The equation of state of the extended Hubbard model on a two-dimensional net with 8-rings and three sites per cell

Spin-½ electrons move on an infinite two-dimensional lattice with sites A, B and C in each cell. Each cell's bonds, with the far end's cell offset in brackets, are of three types:
  α: A–B, C–A(0,1)
  β: B–C
  γ: A–A(1,1)
Coordination numbers are 4 for A, and 2 for B and C.

  H = Σ_bonds [−t T_ij + V n_i n_j] + Σ_sites U d_i,

with T_ij = Σ_σ (c†_iσ c_jσ + h.c.), n_i = n_i↑ + n_i↓ and d_i = n_i↑ n_i↓. Here t = 1, V = 2 and U = 4. Let e(n) be the ground-state energy per site at n electrons per site. What do bounds on it prove about the chemical potential, the charge gap at n = 4/3 and phase separation?

Bounds are rounded outwards (lower ones down, upper ones up), the lines' intercepts down, trial values Φ up and the exact e(2) in the safe direction; a tiny safety margin can shift even round values. Percentages come from the printed numbers.

Lower bounds come from Anderson's argument. In a symmetry-averaged state equivalent terms have equal means, so one cell of H − μ Σ n_i has the same mean as any cluster operator h with the same total coefficient for each type of term. That mean is at least the lowest level of h over all particle numbers. The equivalent sites are B ~ C. The coefficients are optimized on the sites A00 B00 C00 A11, and then on A00 A10 B10 C10 A11 B11 C11 A22, there with T_ij and S_i·S_j allowed on further pairs (S_i the spin at i), in 11 s a point. Sites are named by position, so B10 is site B of cell (1,0). Upper bounds are from mean-field states or strips in matrix-product states of bond dimension up to 64. The gap between the two is given relative to the energy that the upper bound gains over uncorrelated sites, filled at random so as to minimize just the on-site terms.

At n = 4/3, with sites numbered from 1 as listed, the coefficients on four sites, at μ = 10.33, round to
  h = −2 T_12 − T_23 − T_14 + 3.68 d_1 + 0.32 d_4 + 7.66 d_2 + 0.34 d_3 + 4 n_1 n_2 + 2 n_2 n_3 + 2 n_1 n_4 − 9.17 n_1 − 1.16 n_4 − 16.61 n_2 − 4.05 n_3.
With 0, 1, 2, … electrons the lowest levels are about 0.00, −17.19, −27.47, −29.21, −30.136, −30.134, −29.75, −25.61, −17.98. The proved minimum gives e ≥ [−30.1361 + 10.33 × 4]/3 ≥ 3.727. A separate certificate, not shown, has less rounded coefficients, and its own minimum over all particle numbers gives 3.728.

The table's other lower bounds, including all those on 8 sites, come from separate certificates that are not shown. Unless stated otherwise, what follows uses the better lower bound in each row. Each certificate holds at every density, as a line of slope μ below e(n).
n | lower bound, 4 sites | lower bound, 8 sites | upper bound | uncorrelated sites | gap | the better bound's line
1/3 | −0.784 | −0.652 | −0.508 | 0.296 | 18% | −0.489 − 0.489n
2/3 | −0.557 | −0.256 | −0.048 | 1.185 | 17% | −1.97 + 2.571n
1 | 0.828 | 1.262 | 1.391 | 2.667 | 10% | −5.779 + 7.041n
4/3 | 3.728 | 4.113 | 4.257 | 6.074 | 7.9% | −9.326 + 10.079n
5/3 | 7.892 | 8.179 | 8.299 | 10.074 | 6.8% | −16.783 + 14.977n
Exactly, e(0) = 0 and e(2) = 44/3.

Since e is convex, its slopes on either side of n lie between those of any chords to a lower and a higher density. The best chords give:
  n = 1/3: μ ≥ (−0.652 − 0)/(1/3) ≥ −1.96 and μ ≤ (−0.048 + 0.652)/(1/3) ≤ 1.82
  n = 2/3: μ ≥ (−0.256 + 0.508)/(1/3) ≥ 0.75 and μ ≤ (1.391 + 0.256)/(1/3) ≤ 4.95
  n = 1: μ ≥ (1.262 + 0.048)/(1/3) ≥ 3.93 and μ ≤ (4.257 − 1.262)/(1/3) ≤ 8.99
  n = 4/3: μ ≥ (4.113 − 1.391)/(1/3) ≥ 8.16 and μ ≤ (8.299 − 4.113)/(1/3) ≤ 12.56
  n = 5/3: μ ≥ (8.179 − 4.257)/(1/3) ≥ 11.76 and μ ≤ (14.667 − 8.179)/(1/3) ≤ 19.47
The charge gap at n = 4/3, the jump of the slope, is at most 12.56 − 8.16 = 4.4. Chords cannot show that it is positive.

If two densities coexist, e is linear between them. That rules out these pairs, and any that enclose them:
  0 and 2/3: mixed with weights 1/2 and 1/2, they have energy at least −0.128, but e(1/3) ≤ −0.508;
  1/3 and 1: mixed with weights 1/2 and 1/2, they have energy at least 0.305, but e(2/3) ≤ −0.048;
  2/3 and 4/3: mixed with weights 1/2 and 1/2, they have energy at least 1.928, but e(1) ≤ 1.391;
  1 and 5/3: mixed with weights 1/2 and 1/2, they have energy at least 4.720, but e(4/3) ≤ 4.257;
  4/3 and 2: mixed with weights 1/2 and 1/2, they have energy at least 9.389, but e(5/3) ≤ 8.299.

At a given μ the density minimizes e − μn. A line a + sn and a trial value Φ of e − μn then require a + (s − μ)n ≤ Φ.
  At μ = 2.5 the state with n = 2/3 reaches −1.714, so n ≥ (−1.714 + 0.489)/(−0.489 − 2.5) ≥ 0.40 and n ≤ (−1.714 + 5.779)/(7.041 − 2.5) ≤ 0.90.
  At μ = 5.5 the state with n = 1 reaches −4.109, so n ≥ (−4.109 + 1.970)/(2.571 − 5.5) ≥ 0.73 and n ≤ (−4.109 + 5.779)/(7.041 − 5.5) ≤ 1.09.
  At μ = 9 the state with n = 4/3 reaches −7.743, so n ≥ (−7.743 + 5.779)/(7.041 − 9) ≥ 1.00 and n ≤ (−7.743 + 9.326)/(10.079 − 9) ≤ 1.47.
  At μ = 12 the state with n = 4/3 reaches −11.743, so n ≥ (−11.743 + 9.326)/(10.079 − 12) ≥ 1.25 and n ≤ (−11.743 + 16.783)/(14.977 − 12) ≤ 1.70.